20 strictly correlated electrons in a dome-shaped cloud

In continuous three-dimensional space, 20 electrons have a density ρ ∝ √(1 − r²/4) for r < 2. Pairs at distance d repel with w = 1/d. V is the least mean repulsion of any plan, a joint distribution of the 20 positions with density ρ.

Bounds on V are rounded outwards (lower ones down, upper ones up), and percentages come from the printed numbers unless stated otherwise. Each ⟨1/r⟩_k is rounded up.

A simple plan puts electron k in the k-th concentric shell of unit charge, in a random direction. By Newton's theorem it sees the inner ones as central charges, so V ≤ Σ(k − 1)⟨1/r⟩_k ≤ 1·1.41 + 2·1.18 + 3·1.05 + 4·0.953 + 5·0.886 + 6·0.833 + 7·0.790 + 8·0.754 + 9·0.722 + 10·0.694 + 11·0.669 + 12·0.647 + 13·0.626 + 14·0.607 + 15·0.588 + 16·0.571 + 17·0.554 + 18·0.536 + 19·0.516 ≤ 124.

Upper bounds. The mean number N(r) within r is 1, 2, … at r = 0.624, 0.791, 0.911, 1.01, 1.09, 1.17, 1.23, 1.30, 1.36, 1.41, 1.47, 1.52, 1.57, 1.62, 1.68, 1.73, 1.78, 1.84, 1.90. Cut ρ into 2000 thin shells of equal weight, deal them into 100 equally likely configurations, optimize each one's angles and rotate it at random. Placing electrons at N(r) = t, 1 + t, 2 + t, … for 0 < t < 1 gives V ≤ 108.207, the zigzag t, 2 − t, 2 + t, 4 − t, 4 + t, … gives 108.145, and annealing the deal gives 108.124 (9 s).

Lower bounds. Suppose w ≥ g = u(r) + u(r′) + Σ_{l≤L} K_l(r, r′) P_l(cos θ) at all radii and mutual angles θ, where each kernel K_l is positive semidefinite. Summed over all pairs and self-pairs, its term is a sum of squared multipole moments, which average at least those of ρ (zero for l > 0). So V ≥ 19∫ρu + ½∬ρρK₀ − ½Σ∫ρK_l(r, r). A semidefinite program finds g in 20 radial splines, and interval arithmetic checks it everywhere, lowering it slightly where needed. Gaps to the best plan are relative to its repulsion:
L | unknowns | V ≥ | gap | time | g at r = r′ = 1.4
0 | 210 | 73.381 | 32% | 3 s | 0.357
1 | 420 | 98.071 | 9.3% | 5 s | 0.505 + 0.234 cos θ
2 | 630 | 103.939 | 3.9% | 6 s | 0.552 + 0.306 cos θ + 0.112 P₂
3 | 840 | 106.896 | 1.1% | 6 s | 0.586 + 0.371 cos θ + 0.191 P₂ + 0.077 P₃
4 | 1050 | 107.735 | 0.36% | 7 s | 0.603 + 0.403 cos θ + 0.235 P₂ + 0.115 P₃ + 0.038 P₄
6 | 1470 | 108.015 | 0.10% | 10 s | 0.614 + 0.426 cos θ + 0.267 P₂ + 0.147 P₃ + 0.064 P₄ + 0.019 P₅
8 | 1890 | 108.017 | 0.099% | 15 s | 0.614 + 0.426 cos θ + 0.267 P₂ + 0.147 P₃ + 0.064 P₄ + 0.019 P₅
Terms of g under 0.0005 in size are left out.

So 108.017 ≤ V ≤ 108.124. What follows is uncertified. In the best plan, multipole fluctuations account for 3% of the unrounded gap (l = 2), 12% (l = 3), 3% (l = 4), 2% (l = 5) and 3% (l = 6). The rest is any other l, w − g on the plan's pairs, and discretization.

The bound's derivative approximates the Kantorovich potential v = δV/δρ; a trap −v would balance the repulsion. The last three columns are averages over the best plan, for an electron at r and for the count within r:
r | N(r) | ρ | v − v(1.9) | r² × outward force | distance to nearest neighbour | count's variance
0.36 | 0.20 | 1.0 | 5.41 | 0.20 | 1.1 | 0.2
0.52 | 0.58 | 0.98 | 5.13 | 0.56 | 1.1 | 0.2
0.88 | 2.72 | 0.91 | 4.14 | 2.60 | 1.1 | 0.4
1.1 | 5.10 | 0.85 | 3.33 | 4.83 | 1.1 | 0.2
1.2 | 6.48 | 0.81 | 2.92 | 6.06 | 1.1 | 0.7
1.4 | 9.75 | 0.72 | 2.06 | 8.47 | 1.1 | 0.7
1.5 | 11.59 | 0.67 | 1.63 | 9.63 | 1.2 | 1.0
1.6 | 13.52 | 0.61 | 1.21 | 10.75 | 1.2 | 0.8
1.7 | 15.47 | 0.53 | 0.791 | 11.82 | 1.2 | 0.3
1.8 | 17.35 | 0.44 | 0.391 | 12.71 | 1.2 | 0.5
1.9 | 19.00 | 0.32 | 0 | 13.61 | 1.3 | 0.2

How closely the rounded series for g follow w at r = r′ = 1.4 (rounded and not yet lowered, they can slightly exceed it):
θ | w | L = 1 | L = 2 | L = 4 | L = 8
15° | 2.736 | 0.731 | 0.948 | 1.322 | 1.438
30° | 1.380 | 0.708 | 0.887 | 1.137 | 1.195
45° | 0.933 | 0.670 | 0.796 | 0.911 | 0.923
60° | 0.714 | 0.622 | 0.691 | 0.714 | 0.713
75° | 0.587 | 0.566 | 0.586 | 0.579 | 0.583
90° | 0.505 | 0.505 | 0.496 | 0.500 | 0.505
105° | 0.450 | 0.444 | 0.428 | 0.450 | 0.450
120° | 0.412 | 0.388 | 0.385 | 0.411 | 0.412
150° | 0.370 | 0.302 | 0.357 | 0.364 | 0.370
180° | 0.357 | 0.271 | 0.358 | 0.358 | 0.353

Each program's dual is a relaxed pair distribution. In any plan 20 + 2⟨Σ_{i<j} P_l(cos θ)⟩ is a mean square, but these distributions need to keep it nonnegative only for l ≤ L:
l | L = 1 | L = 2 | L = 4 | L = 8 | plan
1 | 0.3 | 0.04 | 0.03 | 0.02 | 0.03
2 | −166 | 1.1 | 0.3 | 0.3 | 0.4
3 | 49 | −166 | 3 | 3 | 4
4 | 154 | 151 | 1.0 | 2.4 | 2.0
5 | −14 | 13 | −73 | 1.0 | 1.0
6 | −84 | 123 | 127 | 1.6 | 11